Dicke model of 50 + 2 qubits with a diamagnetic term and a direct dipole coupling

Qubits with Pauli matrices X, Y, Z form groups of N = 50 and 2, and Σₛ sums over group s. They couple to an untruncated mode through q = a + a† and yₛ = ΣₛXᵢ/√Nₛ. In units of a's quantum,
H = a†a + 0.25Σ₁Zᵢ + 0.5Σ₂Zᵢ + 0.1q² + 0.4qy₁ + 0.5qy₂ + 0.1y₁y₂.
Enclose the ground energy E over all spin sectors, and ⟨q²⟩.

Bounds are rounded outwards (lower ones down, upper ones up), and product states' energies are rounded up. Gaps come from the printed numbers.

With |A|² = A†A, a†a = |a − a†|²/4 + q²/4 − 1/2, so the commuting coordinates x = (q, y₁, y₂) have the potential xᵀKx/4, with K = [1.4, 0.8, 1; 0.8, 0, 0.2; 1, 0.2, 0]. The qubits' splittings are Δ = 0.5, 1. If each group were an oscillator (Holstein–Primakoff), the squared frequencies would be the eigenvalues of diag(1, 0.5, 1)(K + diag(0, 0.5, 1)), so z³ − 2.65z² + 0.66z + 0.088 = 0 and z ≈ −0.0954, 0.392, 2.35. A negative root means that ⟨X⟩ = 0 is unstable at large N, so there is no estimate. A product state with ⟨X⟩ = 0.507, 0.839, and each mode in its best Gaussian state, gives E ≤ −13.737. Ritz's method on 1488 permutation-symmetric states about ⟨X⟩ = 0 gives E ≤ −13.852, a gain of C ≈ 0.115.

From below, subtract |A|²/4 for one operator A on each mode and each qubit, as if the ground state were a Gaussian in x.
For a: A = (a − a†) + 1.079q + 0.643y₁ + 0.641y₂. Its commutator leaves (1.079 − 1)/2 = 0.0395.
For a qubit of group 1: A = −icY + 0.762(X − y₁/√50) + (0.375q + 0.387y₁ − 0.156y₂)/√50. Its own X has the weight 0.762 + (0.387 − 0.762)/50 = 0.7545, so c = 0.5/0.7545 ≈ 0.66269 makes the commutator supply 0.25Z. In the sum over the group, Σ(X − y/√N)² = N − y² and its cross terms cancel, so the group costs 50(c² + 0.762²)/4 ≤ 12.748.
For a qubit of group 2: A = −icY + 1.364(X − y₂/√2) + (0.307q − 0.128y₁ + 1.193y₂)/√2. Its own X has the weight 1.364 + (1.193 − 1.364)/2 = 1.2785, so c = 1/1.2785 ≈ 0.78217, and the cost is 2(c² + 1.364²)/4 ≤ 1.237.
Let W's rows be the linear forms in x that end each A. What is left of K is
K + diag(0, 0.762², 1.364²) − WᵀW = [0.000885, 0.000374, 0.00061; 0.000374, 0.001042, 0.000913; 0.00061, 0.000913, 0.00203].
That is positive semidefinite, with the nonzero pivots 8.9e-4, 8.8e-4, 0.0011, so E ≥ 0.0395 − 12.748 − 1.237 = −13.9455.

With more digits, and with parts of W left out:
restriction | lower bound | gap/C | time
no x in the mode's A (adiabatic) | −14.331 | 4.2 | 20 ms
W diagonal | −14.882 | 9.0 | 20 ms
no q in the qubits' A | −14.005 | 1.3 | 20 ms
no y in the mode's A | −14.302 | 3.9 | 20 ms
no restriction | −13.940 | 0.77 | 20 ms

Re-optimized squares give H + 0.05q² ≥ −13.655 and H − 0.05q² ≥ −14.581. Subtracting E ≤ −13.852 and dividing shows 3.94 ≤ ⟨q²⟩ ≤ 14.58 in the ground state, where a's vacuum has 1.

With one thing changed, and C taken afresh in each row:
change | product state's ⟨X⟩ | its energy | oscillator estimate | E | gap/C
mode–qubit couplings × 0.25 | 0, 0 | −13.408392 | −13.424850 | [−13.424744, −13.424703] | 0.0025
× 0.5 | 0, 0 | −13.40839 | −13.45711 | [−13.45648, −13.45631] | 0.0035
× 0.75 | 0, 0 | −13.4083 | −13.5311 | [−13.5266, −13.5252] | 0.012
× 1.5 | 0.918, 0.989 | −21.563 | unstable | [−21.656, −21.585] | 3.2
× 2 | 0.975, 0.997 | −36.0492 | unstable | [−36.1017, −36.0575] | 5.3
each N × 4 | 0.507, 0.839 | −55.223 | unstable | [−55.425, −55.323] | 1.0
each N × 20 | 0.507, 0.839 | −276.482 | unstable | [−276.684, −276.580] | 1.1